Casimir bounds for Mn₈ as an 8-site fragment of the simple cubic lattice

Sites 1, 2, 3, 5, 7 are Mn³⁺ (s = 2); sites 4, 6, 8 are Mn²⁺ (s = 5/2). H = Σ J Sᵢ·Sⱼ over 10 bonds (model values, cm⁻¹):
J = 6 on 1–4, 1–6, 4–5, 5–8, 6–7, 7–8
J = 4 on 1–2, 2–3, 2–5, 2–7
Bound E₀, the lowest of its 675,000 energies, by splitting H into solvable pieces.

Bounds are rounded outwards (lower ones down, upper ones up). Gaps, the slack and its shares come from the printed numbers.

If H is a sum of pieces, E₀ is at least the sum of their lowest eigenvalues. S(A) sums the spins on the sites A, so S(A)² = Σ s(s+1) + 2Σ Sᵢ·Sⱼ. Two such spins of sizes a and b, coupled to c (written a ⊗ b → c), have S(A)·S(B) = [c(c+1) − a(a+1) − b(b+1)]/2. Images are under the 6 symmetries generated by (4 6)(5 7) and (1 5)(6 8).

Minimizing each bond, E₀ ≥ −4×4×2×(2 + 1) − 6×6×2×(5/2 + 1) = −348. That would need S₂·S(1,3,5,7) = −4×6 = −24, below its minimum −18.

A star is a site with some of its neighbours. A linear program shares the couplings among stars:
  4 S₂·S(1,3,5,7) ≥ −4×2×(8 + 1) = −72
  6 S₁·S(4,6) ≥ −6×2×(5 + 1) = −72; likewise S₅·S(4,8) and S₇·S(6,8)
So E₀ ≥ −72 − 3×72 = −288. Bicliques such as S(1,5)·S(2,4) gain nothing.

Any state's mean energy bounds E₀ from above. A collinear state with 2, 4, 6, 8 down satisfies every bond and gives −6×30 − 4×16 = −244. In a coupled state Sᵢ acts as gᵢS(A) (projection theorem), with g = 1 at first. Joining A to B adds the energy K times the product S(A)·S(B), where K = Σ J gᵢgⱼ over the bonds between them:
  Align S(2,4,6) to 7: g = 2/7 for s = 2 and 5/14 for s = 5/2.
  Align S(3,5,7) to 6: g = 1/3.
  S₁ with S(2,4,6), 2 ⊗ 7 → 5: product (30 − 6 − 56)/2 = −16, K = 4×(2/7) + 2×6×(5/14) = 38/7, energy −608/7; g scales by (6 − 16)/30 = −1/3 and 4/3.
  S(1,2,4,6) with S₈, 5 ⊗ 5/2 → 15/2: product (63.75 − 30 − 8.75)/2 = 12.5, K = 0, energy 0; g scales by (30 + 12.5)/63.75 = 2/3 and 1/3.
  S(1,2,4,6,8) with S(3,5,7), 15/2 ⊗ 6 → 3/2: product (3.75 − 63.75 − 42)/2 = −51, K = 3×4×(16/63)×(1/3) + 2×6×(20/63)×(1/3) + 2×6×(1/3)×(1/3) = 76/21, energy −1292/7.
So E₀ ≤ −608/7 − 1292/7 = −1900/7, with S = 3/2.

method | certified E₀ | relative gap to −277.27
10 bonds | ≥ −348.00 | 26%
+ 26 stars | ≥ −288.00 | 3.9%
+ 3 bicliques | ≥ −288.00 | 3.9%
+ mixtures of S(A)², S(B)², S(A)·S(B) (0.1 s) | ≥ −288.00 | 3.9%
SDP, ⟨O†O⟩ ≥ 0 for O linear in the spins (9 moments, <0.1 s) | ≥ −356.85 | 29%
SDP, O quadratic (100 moments, <0.1 s) | ≥ −277.63 | 0.13%
collinear | ≤ −244.00 | 12%
coupled | ≤ −271.42 | 2.1%
matrix-product state (80 multiplets kept, S = 3/2, 0.9 s) | ≤ −277.27 | 0

Uncertified ⟨Sᵢ·Sⱼ⟩, averaged over images, in the matrix-product state (coupled state in brackets): −4.16 (−4.40) on 1–2, −5.77 (−5.59) on 1–4, −4.92 (−4.32) on 2–3. The last split's slack, −277.27 + 288 = 10.73, divides among its pieces by how far their means in that state (from unrounded correlations) exceed their minima:
piece | mean | minimum | share with images
6 S₁·S(4,6) | −69.2 | −72 | 78%
4 S₂·S(1,3,5,7) | −69.67 | −72 | 22%